The ground-state spin of Fe₆ as a sulfide-bridged octahedron

All 6 sites are Fe³⁺ (s = 5/2). H = Σ J Sᵢ·Sⱼ over 12 bonds (model values, cm⁻¹):
J = 300 on 1–2, 1–3, 1–5, 1–6, 2–3, 2–6, 3–5, 5–6
J = 200 on 2–4, 3–4, 4–5, 4–6
Without diagonalizing, which total spin from 0 to 15 has the least energy E(S)? M is the total Sᶻ.

Bounds are rounded outwards (lower ones down, upper ones up). Differences and the percentage come from the printed bounds.

Lieb–Mattis fails on the loop 1–2–3–1, with its 3 antiferromagnetic bonds. A best collinear state turns 2, 5 down and frustrates 1–3, 1–6, 3–4, 4–6, for an energy −20000 + 2×6250 = −7500 and |M| = 5. Others tie with it at |M| = 0.

S(A) sums the spins on the sites A, and a ⊗ b → c gives the sizes of two spins and of their sum. In a coupled state Sᵢ acts as gᵢS(A) (projection theorem), with g = 1 at first. Joining A to B adds the energy K times the product S(A)·S(B), where K = Σ J gᵢgⱼ over the bonds between them:
  Align S(1,4) to 5: g = 1/2.
  Align S(2,5) to 5: g = 1/2.
  Align S(3,6) to 5: g = 1/2.
  S(2,5) with S(3,6), 5 ⊗ 5 → 5: product (30 − 30 − 30)/2 = −15, K = 4×300×(1/2)×(1/2) = 300, energy −4500; g scales by 1/2 and 1/2.
  S(1,4) with S(2,3,5,6), 5 ⊗ 5 → 0: product (0 − 30 − 30)/2 = −30, K = 4×300×(1/4)×(1/2) + 4×200×(1/4)×(1/2) = 250, energy −7500.
So min E ≤ −4500 − 7500 = −12000, with S = 0. A matrix-product state certifies E(1) ≤ −12009. Any sector with a lower bound above that is out.

Split H − 1000M into solvable pieces, whose minima add up to a lower bound. M′ is a piece's own M:
  75 S(1,2,3)² − 250M′ is least at spin 3/2: 75×3.75 − 250×(3/2) = −93.75; likewise S(1,2,6)², S(1,3,5)² and S(1,5,6)²
  50 S(2,3,4)² − 250M′ is least at spin 3/2: 50×3.75 − 250×(3/2) = −187.5; likewise S(2,4,6)², S(3,4,5)² and S(4,5,6)²
  50 S(2,5)·S(3,6) is least at 5 ⊗ 5 → 0: 50×(−30) = −1500
Bonds in several pieces get their full J: 2×150 = 300 on 1–2; 150 + 100 + 50 = 300 on 2–3; 2×100 = 200 on 2–4 (and bonds equivalent by symmetry). The pieces' fields total 4×250 = 1000 on every site. Subtract the squares' s(s+1) terms, 13125. The sum is −4×93.75 − 4×187.5 − 1500 − 13125 = −15750, so at M = S, E(S) ≥ −15750 + 1000S. That reaches −12009 at S ≈ 3.74, and excludes S ≥ 4.

A moment bound minimizes ⟨H⟩ requiring only ⟨O†O⟩ ≥ 0 for spin polynomials O of a given degree (at degree 3, scalars and vectors on connected sites), and that S² acts as S(S+1) in the moments used. Optimality adds two facts about a sector's lowest state: ⟨[H, Sᵢ·Sⱼ×Sₖ]⟩ = 0, and ⟨[O, [H, O]]⟩ ≥ 0 for O = Σ c Sᵢ·Sⱼ. Certified bounds on E(S) (costs are for S = 1), with a dash where one wasn't run:
S | multiplets | degree 1 (5 moments, <0.1 s) ≥ | degree 2 (33, <0.1 s) ≥ | + optimality (33, <0.1 s) ≥ | + degree 3 (150, 1 s) ≥ | trial ≤
0 | 111 | −14001 | −12001 | −12001 | −12001 | −12000
1 | 315 | −14119 | −12011 | −12011 | −12010 | −12009
2 | 475 | −13825 | −11716 | −11716 | −11715 | −11714
3 | 575 | −13225 | −11116 | – | – | –
The spins not listed are already excluded.

Degree 1 removes none; degree 2 removes S = 0, 2 and 3. E(1) is enclosed to 1 cm⁻¹ (0.0083% of 12009). So the ground state has S = 1, and not the collinear 0 or 5. The lowest level of another spin lies between −12001 + 12009 = 8 and −12000 + 12010 = 10 cm⁻¹ higher.

Uncertified mean ⟨Sᶻᵢ⟩ at M = S = 1 in the last relaxation (trial state in brackets): 1.39 (1.39) on {1}, −0.50 (−0.50) on {2,3,5,6}, 1.59 (1.59) on {4}. Over all sites they add up to M, apart from rounding.